Delsarte–Yudin and Cohn–Woo three-point bounds for 43 particles on the sphere S³ with the Gaussian core exp(−2.5r²)

N = 43 classical particles lie on the unit sphere in ℝ⁴, and r is the chord between two. The energy E sums exp(−2.5r²) over all 903 pairs, and E₀ is its minimum.

Bounds are rounded outwards (lower ones down, upper ones up). The percentages that pairs and triples leave or close come from the printed bounds, and shares of the slack are rounded so that they add up.

With t = x·y = 1 − r²/2, a pair has f(t) = exp(5t − 5). The zonal polynomials of S³ are P₁ = t, P₂ = (4t² − 1)/3, P₃ = 2t³ − t, P₄ = (16t⁴ − 12t² + 1)/5, P₅ = (16t⁵ − 16t³ + 3t)/3, P₆ = (64t⁶ − 80t⁴ + 24t² − 1)/7, P₇ = 16t⁷ − 24t⁵ + 10t³ − t, … By the addition theorem, each structure factor S_k = 1 + (2/43) Σ_pairs P_k(t) is a sum of squares. For h = Σ c_k P_k,
E = 924.5 c₀ − 21.5 h(1) + Σ_pairs (f − h) + 21.5 Σ_(k≥1) c_k S_k,
so E₀ ≥ 924.5 c₀ − 21.5 h(1) if h ≤ f and c₁, c₂, … ≥ 0.

Where should h touch f? The uniform moments are ⟨t^j⟩ = 0, 1/4, 0, 1/8, 0, 5/64, 0, 7/128, … If S₁ to S_m vanished, a particle's 42 partners would have Σ t^j = 43⟨t^j⟩ − 1 = −1, 39/4, −1, 35/8, −1, 151/64, −1, 173/128, … up to j = m. Rule m, the Gauss or Radau quadrature for these sums, puts w partners at each root t of a polynomial. As f's derivatives are nonnegative, its Hermite interpolant there is an h ≤ f. Each has c_k ≥ 0, and proves E₀ ≥ 21.5 Σ w f. The last column is the rule's own 1 + Σ w P_(m+1)(t), which no real configuration can make negative. All entries are calculated from the unrounded t and w.
m | polynomial | t (w) | f(t) | lower bound | S_(m+1)
1 | 42t + 1 | −0.024 (42) | 0.005982 | 5.4 | −13
2 | (t + 1)(164t − 35) | −1 (8.21), 0.213 (33.79) | 4.540×10⁻⁵, 0.01959 | 14.2 | −14
3 | 152t² + 12t − 35 | −0.521 (20.32), 0.442 (21.68) | 0.0004981, 0.06142 | 28.8 | −6.6
4 | (t + 1)(210t² − 46t − 35) | −1 (2.82), −0.313 (22.51), 0.532 (16.67) | 4.540×10⁻⁵, 0.001408, 0.09643 | 35.23 | −6.3
5 | 58t³ + 12t² − 25t − 2 | −0.732 (9.51), −0.078 (20.01), 0.603 (12.48) | 0.0001737, 0.004558, 0.1373 | 38.837 | −2.8
6 | (t + 1)(368t³ − 18t² − 138t + 3) | −1 (1.14), −0.599 (11.92), 0.022 (17.94), 0.627 (11) | 4.540×10⁻⁵, 0.0003365, 0.007510, 0.1546 | 39.551 | −0.88
7 | 208t⁴ + 160t³ − 96t² − 60t + 3 | −0.909 (2.49), −0.538 (11.71), 0.047 (17.07), 0.631 (10.73) | 7.172×10⁻⁵, 0.0004572, 0.008514, 0.1577 | 39.620 | 4.4
At m = 8, the rule has a root outside (−1, 1). Rule 7 has S₉ = 3.8, S₁₀ = −2.6, S₁₁ = 0.19, S₁₂ = 1.4, S₁₃ = 0.74. Imposing S_k ≥ 0 up to k = 24 gives 39.640.

For an explicit h of degree 7, round the nodes to −0.9, −0.9, −0.5, −0.5, 0, 0, 0.6, 0.6 (doubled where h is tangent). Calculated unrounded and shown to 6 decimals, f's divided differences are
order 0: 0.000075, 0.000075, 0.000553, 0.000553, 0.006738, 0.006738, 0.135335, 0.135335
order 1: 0.000374, 0.001196, 0.002765, 0.01237, 0.03369, 0.214329, 0.676676
order 2: 0.002053, 0.003925, 0.019209, 0.04264, 0.301065, 0.770579
order 3: 0.004678, 0.016982, 0.046863, 0.234932, 0.782523
order 4: 0.013671, 0.033201, 0.170972, 0.49781
order 5: 0.0217, 0.091848, 0.297126
order 6: 0.046765, 0.136852
order 7: 0.060058
h = 0.000075 + 0.000374(t + 0.9) + 0.002053(t + 0.9)² + 0.004678(t + 0.9)²(t + 0.5) + 0.013671(t + 0.9)²(t + 0.5)² + 0.0217(t + 0.9)²(t + 0.5)²t + 0.046765(t + 0.9)²(t + 0.5)²t² + 0.060058(t + 0.9)²(t + 0.5)²t²(t − 0.6)
= 0.006738 + 0.03369t + 0.081427t² + 0.1307t³ + 0.180792t⁴ + 0.223511t⁵ + 0.178892t⁶ + 0.060058t⁷
= 0.06367 + 0.182025 P₁ + 0.238236 P₂ + 0.203381 P₃ + 0.126377 P₄ + 0.0588 P₅ + 0.019566 P₆ + 0.003754 P₇.
Here f − h = (t + 0.9)²(t + 0.5)²t²(t − 0.6)² f⁽⁸⁾(ξ)/40320 ≥ 0, h(1) = 0.89581 and E₀ ≥ 39.60.

Could real particles follow rule 7? Call its shells A, B, C, D. The polynomials ℓ_a = Σ ℓ_ak P_k that are 1 on shell a and 0 on the others are 0.0348 − 0.303 P₁ + 0.1918 P₂ − 0.9179 P₃, 0.3341 − 0.3393 P₁ + 0.6847 P₂ + 1.9746 P₃, 0.3196 − 0.235 P₁ − 1.8763 P₂ − 1.5329 P₃, 0.3115 + 0.8772 P₁ + 0.9998 P₂ + 0.4761 P₃. Sums of their products would be uniform averages, so a pair in shell c, at t, would carry 43 Σ ℓ_ak ℓ_bk P_k(t)/n_k − ℓ_a(1)δ_bc − ℓ_b(1)δ_ac triangles with the other sides a and b, where n_k = 1, 4, 9, 16 counts harmonics. The table uses the unrounded t and ℓ, and takes each triangle on one of its sides.
ab on c | Gram determinant | count
AA on A | −2.976 | −0.06
AB on A | −1.829 | 0.204
AC on A | −0.576 | −0.448
AD on A | −0.007 | 1.795
BB on A | −0.931 | −0.803
BC on A | −0.071 | 3.914
BD on A | 0.104 | 8.397
CC on A | 0.166 | 13.025
CD on A | −0.279 | 0.578
DD on A | −1.343 | −0.04
BB on B | −0.18 | 1.317
BC on B | 0.446 | 5.289
BD on B | 0.388 | 4.276
CC on B | 0.704 | 6.391
CD on B | 0.279 | 4.557
DD on B | −0.513 | 0.11
CC on C | 0.994 | 5.219
CD on C | 0.601 | 4.566
DD on C | 0.24 | 2.953
DD on D | 0.309 | 4.921
The count is negative for AA on A, AC on A, BB on A and DD on A. The count is positive, although a negative determinant forbids the triangle, for AB on A, AD on A, BC on A, CD on A, BB on B and DD on B.

For three distinct particles x, y, z let u = x·y, v = x·z, p = y·z − uv and q = (1 − u²)(1 − v²). The zonal polynomials of the azimuths about x become Q₀ = 1, Q₁ = p, Q₂ = (3p² − q)/2, Q₃ = (5p³ − 3pq)/2, Q₄ = (35p⁴ − 30p²q + 3q²)/8, Q₅ = (63p⁵ − 70p³q + 15pq²)/8, … Averaged over triples, M_k[i, j] = 41⟨u^i v^j Q_k⟩ + ⟨u^(i+j) (1 − u²)^k⟩ is positive semidefinite, by the same addition theorem, and the Gram determinant requires q ≥ p². A semidefinite program adds this up to total degree D, and interval arithmetic verifies its bound.
D | moments | nearest shells t (w) with w > 0.06, uncertified | lower bound | seconds
14 | 146 | …, −0.62 (9.3), −0.42 (2.1), −0.13 (6.8), 0.1 (11.9), 0.63 (10.5) | 39.642 | 3.1
16 | 203 | …, −0.5 (3.1), −0.1 (9.5), 0.13 (9.6), 0.6 (2.2), 0.64 (8.3) | 39.655 | 10
At D = 16 the partners aren't all resolved into sharp shells. Each t is a group's mean, and the rms spread about the means is 0.03.

The best of 1000 numerical descents has, numerically, 11 kinds of site, with t from −1 to 0.683. Its verified energy gives 39.655 ≤ E₀ ≤ 39.767. Random positions average 59.23, so the correlation energy (the amount that the upper bound saves) is 19.46. Pairs alone leave 0.65% of the correlation energy. Triples close 1.6% of that at D = 14 and 11.8% at D = 16, leaving 0.58%.

At D = 16 the gain over pairs (uncertified) falls to 89% without q ≥ p², 24% without M₁, 55% without M₂ and 49% without M₃. It stays above 95% without any one of M₀, M₄ and M₅. These tests don't cover the other constraints. S₁ to S₁₀ are 0, 0, 0, 0, 0, 0.00038, 0.024, 5.4, 0.70, 0.47 in the relaxed optimum (where 0 means under 10⁻⁴) and 4.6×10⁻⁹, 3.7×10⁻⁶, 0.00015, 0.014, 0.0013, 0.043, 0.34, 4.9, 0.40, 0.85 in the trial. On the trial, the certificate's slack comes from penalized triangles (41%), M₂ (25%), M₄ (13%), M₃ (10%) and smaller terms (11%).